Lower bounds from spin-reflection positivity for a 12-site piece of the triangular lattice in the attractive Hubbard model

The sites, with one orbital each, lie on a triangular grid:

   1   2
 3   4   5   6
   7   8   9  10
        11  12

The 23 nearest-neighbour bonds are 1–2, 3–4–5–6, 7–8–9–10, 11–12, 1–3, 1–4, 2–4, 2–5, 3–7, 4–7, 4–8, 5–8, 5–9, 6–9, 6–10, 8–11, 9–11, 9–12 and 10–12. The Hamiltonian is H = −t Σ hᵢⱼ + U Σ nᵢ↑nᵢ↓, where hᵢⱼ = Σσ (c†ᵢσ cⱼσ + h.c.) hops along a bond. Here t = −1 and U = −4, so energies are in units of |t|.

E(N) is the lowest energy of this finite lattice model with N electrons. We certify E(8) and its even neighbours.

Bounds are rounded outwards (lower ones down, upper ones up), unless marked ≈. Differences and percentages come from the printed numbers, and errors marked < are rounded up.

Every multiplet of 8 electrons has a state with four of each spin. Its amplitudes form a 495×495 matrix W, indexed by the up and down occupations a and b. H acts as L(W) = TW + WT + D∘W, where T is the one-body operator for four spinless fermions, ∘ multiplies entries and D(a, b) = −4a·b. So D is minus a Gram matrix.

Replacing a Hermitian W by |W| can't raise that term and changes no other, so some lowest state has W₀ ⪰ 0 (Lieb). If W ≻ 0 and L(W) ⪰ eW, then E(8) tr(W₀W) = tr(W₀L(W)) ≥ e tr(W₀W). This matrix form of Barta's bound needs only 495×495 factorizations for 245,025 amplitudes. The one-electron levels are −2.303, −2, −1.618, −1.473, −1.193, −1, −0.463, 0.618, 1, 1.303, 2.935 and 4.193. W = 1 has L(W) = 2T − 16, so the lowest four give e ≈ 2×(−7.394) − 16 = −30.788. The best determinant found gives −22.48240 and a converged Lanczos vector −23.87448. Errors below are measured from the latter, as shares of the correlation energy between the two, 1.39208.

The matrix exp(−βT) is a number-projected BCS state, and multiplying its entries by exp(−gD), a Gutzwiller factor, keeps it positive. With tr W² = 1 and δ = 10⁻⁷ added to the diagonal, the largest e and the Rayleigh quotient bracket E(8) (a dash is below −100):

β | g = 0 | g = 0.05 | g = 0.1 | g = 0.2 | g = 0.3
0.3 | [−25.7, −22.7] | [−26.2, −22.3] | [−26.8, −21.7] | [−27.8, −20.3] | [−28.6, −19.1]
0.5 | [−73, −23.19] | [−25.8, −23.27] | [−25.5, −22.99] | [−26.6, −21.7] | [−27.6, −20.3]
0.7 | [–, −23.01] | [−37, −23.46] | [−24.74, −23.47] | [−25.9, −22.5] | [−27.0, −21.0]
1.5 | [–, −22.0] | [−62, −23.02] | [−33.8, −23.51] | [−26.4, −23.32] | [−26.0, −22.1]
3 | [–, −21.3] | [−75, −22.3] | [−44, −23.04] | [−35, −23.24] | [−30.7, −22.3]
10 | [–, −20.8] | [–, −21.8] | [−92, −22.5] | [−72, −22.8] | [−68, −22.1]

The best lower bound here, at β = 0.7 and g = 0.1, errs by 62%, and the best upper bound, at β = 1.5 and g = 0.1, by 26%. The latter state's own lower bound is worse than that of W = 1. Lanczos vectors grown from W = 1 needn't be positive, so δ is tuned for their lower bounds.

steps | least eigenvalue of W | δ | E(8) ≥ | error | E(8) ≤ | error
4 | −0.02 | 0.03 | −26.77 | 208% | −22.936 | 67%
8 | −0.004 | 0.03 | −25.12 | 89% | −23.710 | 12%
12 | −0.002 | 0.01 | −25.69 | 130% | −23.842 | 2.3%
16 | −3×10⁻⁴ | 0.003 | −24.67 | 57% | −23.8707 | 0.27%
24 | 2×10⁻⁴ | 3×10⁻⁴ | −23.98 | 7.6% | −23.87443 | 0.0036%
32 | 2×10⁻⁴ | 3×10⁻⁵ | −23.888 | 0.97% | −23.87448 | <0.0008%

After 101 Lanczos steps, W's eigenvalues begin 0.540, 0.384, 0.344, 0.217 and 0.189. With δ = 10⁻⁷ it proves −23.87451 ≤ E(8) ≤ −23.87448, in 2.1 s. Other sectors go the same way.

N | size of W | free electrons | E(N) ≥ | E(N) ≤ | E(N) − E(N − 2)
2 | 12 | −4.606 | −6.3093 | −6.3092 | –
4 | 66 | −8.606 | −12.4608 | −12.4607 | [−6.1516, −6.1514]
6 | 220 | −11.842 | −18.3070 | −18.3069 | [−5.8463, −5.8461]
8 | 495 | −14.788 | −23.8746 | −23.8744 | [−5.5677, −5.5674]
10 | 792 | −17.174 | −29.2466 | −29.2465 | [−5.3722, −5.3719]
12 | 924 | −19.174 | −34.3562 | −34.3561 | [−5.1097, −5.1095]

So at N = 8 the next pair costs 0.1952 to 0.1958 more than the last, against 0.560 for free electrons.